Masses 1, 10 and 10 with charges 1, 1 and 3 in a 2D trap, at coupling 0.2

In the 2D continuum (ħ = 1), with no exchange symmetry imposed,
H = p₁²/2 + p₂²/20 + p₃²/20 + r₁²/2 + r₂²/2 + 3r₃²/2 + 0.2/r₁₂ + 0.6/r₁₃ + 0.6/r₂₃.
Bound the lowest energy E.

Final and intermediate bounds are rounded outwards (lower ones down, upper ones up), with their coefficients rounded in the safe direction. Gaps come from the printed bounds.

1. No repulsion. Dropping the positive repulsion leaves independent oscillators, so E ≥ (1 + √10/10 + √30/10) ≥ 1.863.

2. Tangents. By convexity in r², g/r ≥ 3g/(2d) − gr²/(2d³):
d = 1.4: 0.2/r₁₂ ≥ 0.2142 − 0.073r₁₂²/2
d = 1.3: 0.6/r₁₃ ≥ 0.6923 − 0.274r₁₃²/2
d = 1: 0.6/r₂₃ ≥ 0.9 − 0.6r₂₃²/2
The potential is then at least 1.8065 + Σ Kᵢⱼrᵢ·rⱼ/2, with K = [0.653, 0.073, 0.274; 0.073, 0.327, 0.6; 0.274, 0.6, 2.126].

3. A sum of squares. For symmetric B and the mass matrix M, Σ ‖(∇ⱼ + (Br)ⱼ)ψ‖²/(2mⱼ) ≥ 0 says that the kinetic energy plus r·BM⁻¹Br/2 is at least Σ Bᵢᵢ/mᵢ. B = [0.79, 0.05, 0.22; 0.05, 1.44, 1; 0.22, 1, 4.43] leaves
K − BM⁻¹B = [0.02381, 0.0043, −0.00226; 0.0043, 0.01714, 0.002; −0.00226, 0.002, 0.01511],
which is diagonally dominant, hence nonnegative. Dropping it, E ≥ 1.8065 + (0.79 + 1.44/10 + 4.43/10) ≥ 3.183.

4. A Gaussian trial state. In exp(−r·Cr/20), ⟨pᵢ²⟩ = Cᵢᵢ/10, and each Cartesian component has the covariance 5C⁻¹. A component of rᵢⱼ has the variance σ² = 5(C⁻¹ᵢᵢ + C⁻¹ⱼⱼ − 2C⁻¹ᵢⱼ), and ⟨1/rᵢⱼ⟩ = √(π/2)/σ. Take C = [7, 1, 3; 1, 14, 10; 3, 10, 43], whose leading minors are 7, 97, 3405, with C⁻¹ = [502, −13, −32; −13, 292, −67; −32, −67, 97]/3405.
Kinetic energy: 0.05(7 + 14/10 + 43/10) = 0.635
Trap: 5(502 + 292 + 3·97)/3405 ≤ 1.5933
Repulsion: √(340.5π)·(0.2/√820 + 0.6/√663 + 0.6/√523) ≤ 1.8487
So E ≤ 0.635 + 1.5933 + 1.8487 = 4.077.

Result: 3.183 ≤ E ≤ 4.077. The gap is 40.4% of the trial energy's rise above step 1, 2.214.

Second case. With no exchange symmetry imposed,
H = p₁²/2 + p₂²/20 + p₃²/20 + r₁²/2 + r₂²/2 + 3r₃²/2 + 0.5/r₁₂ + 1.5/r₁₃ + 1.5/r₂₃.

1. No repulsion. As in the last case.

2. Tangents. By convexity in r², g/r ≥ 3g/(2d) − gr²/(2d³):
d = 1.6211: 0.5/r₁₂ ≥ 0.4626 − 0.118r₁₂²/2
d = 1.51: 1.5/r₁₃ ≥ 1.4900 − 0.436r₁₃²/2
d = 1.4: 1.5/r₂₃ ≥ 1.6071 − 0.547r₂₃²/2
The potential is then at least 3.5597 + Σ Kᵢⱼrᵢ·rⱼ/2, with K = [0.446, 0.118, 0.436; 0.118, 0.335, 0.547; 0.436, 0.547, 2.017].

3. A sum of squares. B = [0.65, 0.1, 0.4; 0.1, 1.56, 0.88; 0.4, 0.88, 4.21] leaves
K − BM⁻¹B = [0.0065, 0.0022, −0.0012; 0.0022, 0.0042, −0.00076; −0.0012, −0.00076, 0.00715],
which is diagonally dominant, hence nonnegative. Dropping it, E ≥ 3.5597 + (0.65 + 1.56/10 + 4.21/10) ≥ 4.786.

4. A Gaussian trial state. Take C = [6, 1, 6; 1, 14, 10; 6, 10, 38], whose leading minors are 6, 83, 2170, with C⁻¹ = [432, 22, −74; 22, 192, −54; −74, −54, 83]/2170.
Kinetic energy: 0.05(6 + 14/10 + 38/10) = 0.56
Trap: 5(432 + 192 + 3·83)/2170 ≤ 2.0116
Repulsion: √(217π)·(0.5/√580 + 1.5/√663 + 1.5/√383) ≤ 4.0644
So E ≤ 0.56 + 2.0116 + 4.0644 = 6.636.

Result: 4.786 ≤ E ≤ 6.636. The gap is 38.8% of the trial energy's rise above step 1, 4.773.